Five strictly correlated dipoles in a dome-shaped dot with a power-law core

In the continuous plane, five dipoles have a density ρ that is the sum of a part ∝ (1 + r²/4)⁻⁵, holding 1.5, and a part ∝ (1 − r²/16) for r < 4, holding 3.5. Pairs at distance d repel with w = 1/d³. V is the least mean repulsion of any plan, a joint distribution of the 5 positions with density ρ.

Bounds on V are rounded outwards (lower ones down, upper ones up), and percentages come from the printed numbers unless stated otherwise.

A first bound uses only ∫r²ρ = 1.5·(4/3) + 3.5·(16/3) = 62/3. As Σ_{i<j} d² = 5Σ|r_i|² − |Σr_i|², the mean d² of the 10 pairs is at most (1/2)·(62/3) ≈ 10.33, and since w is falling and convex in d², V is at least 10 times w at that d²: V ≥ 0.301.

Upper bounds. The mean number N(r) within r is 1, 2, … at r = 0.830, 1.40, 2.04, 2.75. Cut ρ into 2000 thin annuli of equal weight, deal them into 400 equally likely configurations, optimize each one's angles and rotate it at random. Placing dipoles at N(r) = t, 1 + t, 2 + t, … for 0 < t < 1 gives V ≤ 0.87847, the zigzag t, 2 − t, 2 + t, 4 − t, 4 + t gives 0.76021, and annealing the deal gives 0.74751 (5 s).

Lower bounds. Suppose w ≥ g = u(r) + u(r′) + Σ_{l≤L} K_l(r, r′) cos lθ at all radii and mutual angles θ, where each kernel K_l is positive semidefinite. Summed over all pairs and self-pairs, its term is a sum of squared multipole moments, which average at least those of ρ (zero for l > 0). So V ≥ 4∫ρu + ½∬ρρK₀ − ½Σ∫ρK_l(r, r). A semidefinite program finds g in 18 radial splines, and interval arithmetic checks it everywhere, lowering it slightly where needed. Gaps to the best plan are relative to its repulsion:
L | unknowns | V ≥ | gap | time | g at r = r′ = 1.7
0 | 171 | 0.47716 | 36% | 5 s | 0.0254
1 | 342 | 0.71599 | 4.2% | 10 s | 0.0677 + 0.0647 cos θ
2 | 513 | 0.74643 | 0.14% | 10 s | 0.0979 + 0.1027 cos θ + 0.0260 cos 2θ
3 | 684 | 0.74657 | 0.13% | 12 s | 0.0991 + 0.1041 cos θ + 0.0274 cos 2θ + 0.0012 cos 3θ
4 | 855 | 0.74662 | 0.12% | 12 s | 0.0987 + 0.1035 cos θ + 0.0272 cos 2θ + 0.0010 cos 3θ + 0.0003 cos 4θ

So 0.74662 ≤ V ≤ 0.74751. What follows is uncertified. In the best plan, multipole fluctuations account for 7% of the unrounded gap (l = 0), 18% (l = 1), 4% (l = 2), 6% (l = 3) and 5% (l = 4). The rest is any other l, w − g on the plan's pairs, and discretization.

The bound's derivative approximates the Kantorovich potential v = δV/δρ; a trap −v would balance the repulsion. The last three columns are averages over the best plan, for a dipole at r and for the count within r:
r | N(r) | ρ | v − v(3.5) | outward force | distance to nearest neighbour | count's variance
0.33 | 0.20 | 0.56 | 1.02 | 0.38 | 1.7 | 0.16
0.6 | 0.59 | 0.45 | 0.894 | 0.54 | 1.6 | 0.24
0.87 | 1.07 | 0.33 | 0.737 | 0.62 | 1.6 | 0.07
1.1 | 1.49 | 0.26 | 0.599 | 0.59 | 1.6 | 0.25
1.4 | 2.00 | 0.19 | 0.439 | 0.48 | 1.7 | 0.40
1.7 | 2.48 | 0.15 | 0.312 | 0.36 | 1.9 | 0.33
2 | 2.94 | 0.12 | 0.217 | 0.27 | 2.1 | 0.06
2.3 | 3.38 | 0.10 | 0.146 | 0.20 | 2.2 | 0.32
2.7 | 3.94 | 0.078 | 0.0793 | 0.14 | 2.5 | 0.45
3.1 | 4.43 | 0.057 | 0.0325 | 0.099 | 2.7 | 0.29
3.5 | 4.80 | 0.033 | 0 | 0.070 | 2.9 | 0.16

How closely the rounded series for g follow w at r = r′ = 1.7:
θ | w | L = 1 | L = 2 | L = 4
15° | 11.4412 | 0.1302 | 0.2196 | 0.2231
30° | 1.4675 | 0.1237 | 0.1998 | 0.2018
45° | 0.4540 | 0.1134 | 0.1705 | 0.1709
60° | 0.2035 | 0.1001 | 0.1363 | 0.1357
75° | 0.1128 | 0.0844 | 0.1020 | 0.1014
90° | 0.0720 | 0.0677 | 0.0719 | 0.0718
105° | 0.0510 | 0.0510 | 0.0488 | 0.0492
120° | 0.0392 | 0.0354 | 0.0336 | 0.0342
150° | 0.0282 | 0.0117 | 0.0220 | 0.0225
180° | 0.0254 | 0.0030 | 0.0212 | 0.0217

Each program's dual is a relaxed pair distribution. In any plan 5 + 2⟨Σ_{i<j} cos lθ⟩ is a mean square, but these distributions need to keep it nonnegative only for l ≤ L:
l | L = 1 | L = 2 | L = 4 | plan
1 | 0.2 | 0.9 | 0.9 | 1.0
2 | −8 | 0.6 | 0.6 | 0.7
3 | 12 | 0.1 | 0.8 | 1.1
4 | 12 | 14 | 14 | 16
5 | −0.6 | 1.7 | 0.5 | 1.1
6 | 4 | 4 | 4 | 4

Some of the plan's configurations, as radii and angles from the outermost, with their repulsion before rounding:
2.6 at 0°, 2.1 at 89°, 2.0 at 272°, 1.5 at 180°, 0.23 at 6°: repulsion 0.732
3.0 at 0°, 2.2 at 90°, 1.9 at 271°, 1.2 at 179°, 0.41 at 6°: repulsion 0.742
3.0 at 0°, 2.8 at 98°, 1.4 at 278°, 1.2 at 179°, 0.54 at 40°: repulsion 0.766
3.6 at 0°, 2.3 at 94°, 1.9 at 272°, 0.89 at 180°, 0.66 at 9°: repulsion 0.734
3.6 at 0°, 2.8 at 108°, 1.4 at 285°, 0.90 at 181°, 0.78 at 35°: repulsion 0.756